Two-sided bounds on the ionization energies of isodiazene

Isodiazene, H₂NN, is planar (yz), with N–N′ in that order along the twofold axis z. It has N–H = 1.06 Å, N–N′ = 1.21 Å and ∠HNN′ = 125°. Ĥ is the Coulomb Hamiltonian of 10 electrons (6 more are frozen) in 9 orbitals: 4a₁² 1b₂² 5a₁² 1b₁² 2b₂² of Hartree–Fock (RHF) in cc-pVDZ, and the 4 virtual combinations closest to the STO-3G space. Its rounded integrals define a finite-basis problem, not the continuum one. Energies are in eV, with totals counted from E(RHF) = −109.974 Eh. The Fock levels are 4a₁ −25.47 (52% on N), 1b₂ −19.85 (56% on N), 5a₁ −15.60 (83% on N′), 1b₁ −14.61 (75% on N), 2b₂ −9.42 (82% on N′), 2b₁ 6.94 (75% on N′), 6a₁ 12.53 (61% on H), 3b₂ 15.62 (52% on H) and 7a₁ 24.57 (52% on N′). Percentages are uncertified weights of orbitals on sets of like atoms and, below, of vectors in excitations i → a of the RHF determinant (only the largest are listed).

ψ is the lowest of 1408 ¹A₁ states (in C₂v). Bound the vertical ionization energies I₁ ≤ I₂ ≤ …, counted within each symmetry, to ²B₂, ²B₁ and ²A₁ states of H₂NN⁺ in the same orbitals, with trial spaces of up to n + 1 holes and n particles (1h, 2h1p, …) and sharp floors under higher levels. Bounds are rounded outwards. Widths are taken from the printed bounds; other table entries, intermediate steps and diagnostics use unrounded values.

As exceptions, the intervals for I + ε and comparisons between bounds come from the printed numbers. In the tables, the Ritz value θ₁ is an upper bound, and so is rounded up.

A converged Temple bound fixes ψ's energy at −2.7463. Counted from there, Ritz values θ_j are upper bounds on I_j. Let W be the Gram matrix of their residuals, with W₁₁ = σ₁². Let β_m be level m + 1, rounded down after an untimed diagonalization and proved by a Cholesky factorization, so that I_(m+1) ≥ β_m. If θ_m < β_m, the eigenvalues of the m×m matrix θ_j δ_jk − W_jk/√((β_m − θ_j)(β_m − θ_k)) are lower bounds on I₁ to I_m (Lehmann; Temple for m = 1).

²B₂ has 2252 states, beginning with 85% 2b₂ hole, 93% 1b₁ 2b₂ → 2b₁, 68% 1b₂ hole and 55% 1b₁ 2b₂ → 2b₁, and β₁ = 15.46, β₂ = 18.42 and β₃ = 20.70. The bare 2b₂ hole has θ = 9.421 + 2.746, and 27% of its variance is from 2h1p terms; its largest part is 9.9% 5a₁ 1b₁ 2b₂ → 2b₁ 7a₁. At 4h3p, θ₁ = 8.092, θ₂ = 15.523, W₁₁ = 8.381, W₂₂ = 4.751 and |W₁₂| = 0.3662. Temple gives I₁ ≥ 8.092 − 8.381/(15.46 − 8.092) ≈ 6.95. For m = 2 the diagonal is 8.092 − 8.381/10.328 = 7.28 and 15.523 − 4.751/2.897 = 13.88, and the coupling 0.3662/√(10.328×2.897) = 0.0669, so I₁ ≥ 7.27 and I₂ ≥ 13.88.
space | size | ms | θ₁ | σ₁ | I₁ ≥ (m = 1) | I₁ ≥ (m = 2) | I₁ ≥ (m = 3) | I₂ without β₁ | I₃ without β₂
1h | 2 | 10 | 12.17 | 12.8 | −37.34 | – | – | ≤ 22.60 | –
2h1p | 31 | 14 | 10.44 | 11.1 | −13.88 | −88.08 | −118 | [−4.84, 17.51] | [−0.91, 20.15]
3h2p | 215 | 17 | 8.24 | 4.15 | 5.84 | −10.46 | 2.75 | [6.60, 16.44] | [7.50, 18.88]
4h3p | 744 | 73 | 8.10 | 2.90 | 6.95 | 7.27 | 7.40 | [14.60, 15.53] | [16.46, 18.48]
5h4p | 1508 | 450 | 8.004 | 0.620 | 7.951 | 7.966 | 7.972 | [15.27, 15.48] | [18.05, 18.43]
6h5p | 2037 | 1500 | 8.002 | 0.371 | 7.982 | 7.987 | 7.990 | [15.4632, 15.4691] | [18.395, 18.422]
At 6h5p, m = 3 is 1.7 times as tight as Temple. At 3h2p, m = 2 is 7.8 times looser than Temple.

²B₁ has 2168 states, beginning with 87% 2b₂² → 2b₁, 90% 1b₁ hole, 47% 1b₁ 2b₂² → 2b₁² and 84% 1b₂ 2b₂ → 2b₁, and β₁ = 14.32, β₂ = 20.06 and β₃ = 21.37. The bare 1b₁ hole has θ = 14.613 + 2.746, and 32% of its variance is from 2h1p terms; its largest part is 14% 1b₂ 1b₁ → 3b₂. At 4h3p, Temple gives I₁ ≥ 12.064 − 2.697²/(14.32 − 12.064) ≈ 8.83.
space | size | ms | θ₁ | σ₁ | I₁ ≥ (m = 1) | I₁ ≥ (m = 2) | I₁ ≥ (m = 3) | I₂ without β₁
1h | 1 | 6 | 17.36 | 11.9 | – | – | – | –
2h1p | 22 | 33 | 14.48 | 10.4 | – | −4.97 | – | [−2.02, 15.94]
3h2p | 190 | 16 | 13.22 | 8.28 | −48.82 | 2.62 | −145 | [12.17, 14.52]
4h3p | 711 | 72 | 12.07 | 2.70 | 8.83 | 11.15 | −2.31 | [13.78, 14.37]
5h4p | 1457 | 430 | 12.00 | 1.57 | 10.93 | 11.68 | 11.71 | [14.284, 14.326]
6h5p | 1978 | 1300 | 11.970 | 0.315 | 11.926 | 11.956 | 11.958 | [14.3194, 14.3231]
At 3h2p, m = 2 is 5.9 times as tight as Temple. At 4h3p, m = 3 is 4.4 times looser than Temple.

²A₁ has 2256 states, beginning with 83% 5a₁ hole, 60% 2b₂² → 6a₁, 53% 5a₁ 2b₂² → 2b₁² and 48% 5a₁ 1b₁ → 2b₁, and β₁ = 20.68, β₂ = 21.77 and β₃ = 22.20. The bare 5a₁ hole has θ = 15.597 + 2.746, and 35% of its variance is from 2h1p terms; its largest part is 8.3% 5a₁ 1b₁² → 2b₁². At 3h2p, Temple gives I₁ ≥ 14.183 − 4.206²/(20.68 − 14.183) ≈ 11.46.
space | size | ms | θ₁ | σ₁ | I₁ ≥ (m = 1) | I₁ ≥ (m = 2) | I₁ ≥ (m = 3)
1h | 2 | 10 | 18.35 | 12.6 | −49.18 | – | –
2h1p | 32 | 15 | 16.12 | 10.1 | −6.44 | – | –
3h2p | 214 | 18 | 14.19 | 4.21 | 11.46 | – | –
4h3p | 748 | 72 | 14.00 | 2.53 | 13.03 | −5.81 | −29.73
5h4p | 1508 | 510 | 13.921 | 0.633 | 13.861 | 13.867 | 13.870
6h5p | 2042 | 1400 | 13.9178 | 0.266 | 13.9072 | 13.9087 | 13.9091
At 4h3p, m = 3 is 45 times looser than Temple.

The best bounds, including those from β, compare with Koopmans' theorem (ε is the Fock level, as rounded) as follows, for the distinct tabulated levels enclosed to within 2 eV:
state | largest part | I | width/I | Koopmans' −ε | I + ε
1 ²B₂ | 85% 2b₂ hole | [7.990, 8.002] | 0.15% | 9.42 | [−1.430, −1.418]
1 ²B₁ | 87% 2b₂² → 2b₁ | [11.958, 11.970] | 0.10% | – | –
1 ²A₁ | 83% 5a₁ hole | [13.9091, 13.9178] | 0.063% | 15.60 | [−1.6909, −1.6822]
2 ²B₁ | 90% 1b₁ hole | [14.32, 14.3231] | 0.022% | 14.61 | [−0.2900, −0.2869]
2 ²B₂ | 93% 1b₁ 2b₂ → 2b₁ | [15.4632, 15.4691] | 0.038% | – | –
3 ²B₂ | 68% 1b₂ hole | [18.42, 18.422] | 0.011% | 19.85 | [−1.430, −1.428]

So 1 ²A₁ lies at least 0.4022 eV below 2 ²B₁, against Koopmans' order.